Heat-bath dynamics of the Blume–Emery–Griffiths chain

Each site of an infinite chain has a spin +, 0 or −. There may be no bond +− or −+. A configuration's weight has a factor 2 for each bond ++ or −− and 4 for each spin 0. At rate 1 each site is redrawn given all the others. Bound the generator's gap Δ in equilibrium.

All bounds are rounded outwards (lower ones down, upper ones up). The percentage width comes from the printed bounds, as does the percentage after “at least”, which is rounded down.

Minus the generator is H = Σhᵢ, with projectors hᵢ = 1 − (conditional average over site i). In each context, with a dot for that site, the odds of +:0:− are
1:1:0 in +·+
1:2:0 in +·0 0·+
1:4:1 in 0·0
0:2:1 in 0·− −·0
0:1:1 in −·−
Elsewhere its value is forced.
The moves connect all fillings of 2 or more sites, so only constants are invariant.

Path coupling gives Δ ≥ κ if a one-site difference between two copies always heals faster, by κ, than it spreads. The same update rule extends to forbidden configurations, so the copies may pass through those. The difference heals at rate 1, and spreads at the total variation by which it shifts a neighbour's law. When the site beyond is +, 0, −, that is:
difference | either side | worst total
+/0 | 1/6, 1/6, 1/3 | 2/3
+/− | 1/2, 1/3, 1/2 | 1
0/− | 1/3, 1/6, 1/6 | 2/3
So κ = 1 − 1 = 0, which fails.

H² is H plus anticommutators, and only nearby ones can be negative. They obey {hᵢ,hⱼ} ≥ −c(hᵢ + hⱼ), with c the largest canonical correlation below 1 between the two sites, given the rest. The leading cases, one for each nonzero value:
context | joint weights | c²
+··+ | [[1,1,0], [1,2,0], [0,0,0]] | 1²/(2·3·2·3) = 1/36
+··0 | [[1,2,0], [1,4,1], [0,0,0]] | 1/12
+··− | [[0,1,0], [0,2,1], [0,0,0]] | 1²/(1·3·3·1) = 1/9
So c ≤ 1/3: H² ≥ (1 − 2c)H gives Δ ≥ 1/3.

The transfer matrix on +, 0, − is [[2,4,0], [1,4,1], [0,4,2]]. From x(x − 2)(x − 6) = 0 its top eigenvalue is 6, with left vector (1, 4, 1) and right (1, 1, 1). So P(++) = 1/18, P(+0) = 1/9, P(0+) = 1/9, P(00) = 4/9, P(0−) = 1/9, P(−0) = 1/9, P(−−) = 1/18.

Upper bounds. A test function Σₓe^(ikx)uₓ gives Δ ≤ f/S, its Dirichlet form over its variance, per site. Below, [w] is 1 where the string w occurs and 0 elsewhere. For u = spin at k = 0, f sums probability × rate × |change|² over one direction of each move that contributes: +(0→+)+ 1/54 × 1/2 × 1; +(0→+)0 2/27 × 1/3 × 1; 0(0→+)+ 2/27 × 1/3 × 1; 0(0→+)0 8/27 × 1/6 × 1; 0(−→+)0 2/27 × 1/6 × 4; 0(−→0) 1/9 × 2/3 × 1; −(−→0)0 1/27 × 2/3 × 1; −(−→0)− 1/54 × 1/2 × 1. S is the Fourier sum of the covariances at all distances. The best few distinct bounds from each length of string, with k the best multiple of π/2 or π/3 for each u:
u | mean | covariance at distance 0, 1, … | k | S | f | Δ ≤
spin | 0 | 1/3, 1/9, 1/27 | 0 | 2/3 | 43/162 | 43/108
[+] | 1/6 | 5/36, 1/36, 1/108 | 0 | 2/9 | 13/108 | 13/24
[0] | 2/3 | 2/9, 0, 0 | 0 | 2/9 | 35/162 | 35/36
[+] − [0] | −1/2 | 7/12, 1/36, 1/108 | 0 | 2/3 | 179/324 | 179/216
[++] | 1/18 | 17/324, 5/324, 1/324 | 0 | 5/54 | 7/81 | 14/15
[+0] | 1/9 | 8/81, −1/81, 0 | 0 | 2/27 | 23/324 | 23/24
[++0] | 1/27 | 26/729, −1/729, −1/729 | 0 | 22/729 | 37/972 | 111/88
[000] | 8/27 | 152/729, 80/729, 32/729 | 0 | 376/729 | 472/729 | 59/47
Optimizing u on 2, 3, 4, 5, 6 sites (4, 10, 24, 58, 140 parameters, 0.2 s) gives Δ ≤ 0.3980, 0.39657, 0.39649, 0.39649, 0.39649 at k = 0.

Lower bounds. Let εₘ be the least nonzero level of m consecutive terms with the worst fixed boundary. Terms more than 1 apart commute, so their products are ≥ 0, and ‖h‖ ≤ 1. Squaring the block and adding its translates, as Knabe did, then gives Δ ≥ (mεₘ − 1)/(m − 1). Gosset and Mozgunov's weights j(m + 1 − j) on the terms give (35/32)(ε₅ − 1/7) at m = 5. A semidefinite program also finds a γ for which H² − γH splits into positive m-term pieces and positive distant products, so Δ ≥ γ.
m | largest matrix | εₘ ≥ | that boundary | Knabe | Gosset–Mozgunov | unknowns in the program | γ | seconds
2 | 7 | 2/3 | +…− | 1/3 | 1/3 | 9 | 0.333 | 0.04
3 | 17 | 0.5505 | 0…0 | 0.325 | 0.347 | 79 | 0.386 | 0.07
4 | 41 | 0.4969 | 0…0 | 0.3292 | 0.353 | 528 | 0.3951 | 0.3
5 | 99 | 0.4674 | 0…0 | 0.334 | 0.354 | 3244 | 0.39627 | 8
6 | 239 | 0.4494 | 0…0 | 0.339 | 0.354 | – | not run | 0.1

So 0.39627 ≤ Δ ≤ 0.39649, a width of 0.055% of the upper bound. The level ε₆ exceeds Δ by at least 13%.